How much charge puts NaLi¹³⁺'s 3dδ level at −8?

An electron in ℝ³ has H = −½Δ − λ(11/r_A + 3/r_B) in atomic units, with A and B fixed 1 apart. 3dδ is the lowest level with axial angular momentum 2. We enclose the coupling λ at which its energy is −8.

Bounds are rounded outwards (lower ones down, upper ones up), and the denominator ⟨P·WP⟩ is rounded down. Gaps come from the printed bounds.

Put ξ = r_A+r_B, η = r_B−r_A and ψ = (x+iy)²e^(−2ξ)P(ξ,η), with AB along z. Times 2r_Ar_B, the equation becomes LP = λWP, with W = 14ξ + 8η ≥ 6 and
LP = −(ξ²−1)(P_ξξ − 4P_ξ) − 6ξ(P_ξ − 2P) − (1−η²)(P_ηη − 4P) + 6ηP_η.
L is symmetric for the weight [(ξ²−1)(1−η²)]²e^(−4ξ), under which ξ and η are independent, with ⟨ξ⟩ = 235/124, ⟨ξ²⟩ = 953/248, ⟨η²⟩ = 1/7, ⟨η⁴⟩ = 1/21, ⟨η⁶⟩ = 5/231, ⟨η⁸⟩ = 5/429 and ⟨η¹⁰⟩ = 1/143.

λ is the lowest eigenvalue of this problem, and Temple's bound needs a floor ρ under the second. The values of 1/λ are the eigenvalues of the attraction relative to −½Δ + 8. For one charge Z they are (1/4)Z times 1/3 (once), 1/4, 1/5, …, from hydrogen's levels at m = 2. By Weyl's inequality, the sum's second is at most A's second plus B's first. So 1/λ₂ ≤ (11/4)(1/4) + (3/4)(1/3), and ρ = 16/15 will do. Adding the two top ones already gives λ ≥ 6/7.

L acts as
L(1) = 4 + 12ξ − 4η²,
L(η) = 10η + 12ξη − 4η³,
L(η²) = −2 + 18η² + 12ξη² − 4η⁴,
L(η³) = −6η + 28η³ + 12ξη³ − 4η⁵,
so P = 4 + 5η + 4η² + 2η³ has LP = 8 + 48ξ + 38η + 60ξη + 56η² + 48ξη² + 36η³ + 24ξη³ − 16η⁴ − 8η⁵ and WP = 56ξ + 32η + 70ξη + 40η² + 56ξη² + 32η³ + 28ξη³ + 16η⁴.
Then ⟨P·LP⟩/⟨P·WP⟩ ≈ 704.655/758.163, the mean, is between 0.9294 and 0.9295, so λ ≤ 0.9295. The residual f = LP − 0.93WP is
8 − 4.08ξ + 8.24η − 5.1ξη + 18.8η² − 4.08ξη² + 6.24η³ − 2.04ξη³ − 30.88η⁴ − 8η⁵.
Averaged over η, f² is about 98.126 − 101.42ξ + 26.992ξ², and its exact coefficients give ⟨f²⟩ ≤ 9.65. The variance is at most ⟨f²/W⟩/⟨P·WP⟩, and W ≥ 6 puts that under 9.65/(6×758.163) ≤ 0.00213. Temple's bound, mean − variance/(ρ − mean), is λ ≥ 0.9294 − 0.00213/(16/15 − 0.9295) ≥ 0.913.

Goerisch's device recovers what W ≥ 6 wastes: for any polynomial w, ⟨f²/W⟩ ≤ 2⟨fw⟩ − ⟨Ww²⟩ + ⟨(f−Ww)²⟩/6. From 1.61 at w = 0, the best w of degrees (0,1) in ξ and η gives 1.45 (λ ≥ 0.9154), (1,2) gives 0.578 (λ ≥ 0.9238), (1,4) gives 0.416 (λ ≥ 0.9253), (2,6) gives 0.341 (λ ≥ 0.9261) and (4,8) gives 0.329 (λ ≥ 0.9262).

At w = 0, dropping any term but the 4 from 4 + 5η + 4η² + 2η³ leaves [0.189, 0.976] without 5η, [0.670, 0.942] without 4η² and [0.884, 0.932] without 2η³.

Lehmann's method maximizes Temple's bound over all P of given degrees in ξ and η, still with ρ = 16/15. The small w has the same degrees as P, and the large w, which the gap refers to, one more in ξ and two more in η. Each row raises whichever degree turns out to help more.
degrees | λ ≥ (small w) | λ ≥ (large w) | λ ≤ | gap/λ | time
(0,0) | 0.222 | 0.784 | 0.987 | 22% | 1 ms
(0,1) | 0.820 | 0.901 | 0.940 | 4.2% | 2 ms
(0,2) | 0.9030 | 0.9214 | 0.9302 | 0.95% | 3 ms
(0,3) | 0.9174 | 0.9258 | 0.9292 | 0.37% | 4 ms
(1,3) | 0.92647 | 0.92771 | 0.92838 | 0.072% | 10 ms
(1,4) | 0.92781 | 0.92815 | 0.92832 | 0.018% | 20 ms
(2,4) | 0.928162 | 0.928254 | 0.928297 | 0.0046% | 40 ms
(2,5) | 0.928256 | 0.928281 | 0.928295 | 0.0015% | 50 ms
(3,5) | 0.9282857 | 0.9282909 | 0.9282935 | 0.00028% | 0.1 s

By scaling, charges 11 and 3 at the distance λ have the energy (−8)/λ². By the virial theorem, distance times energy falls as they part, so NaLi¹³⁺ at 1 has 3dδ below (−8)/0.928294 ≤ −8.617.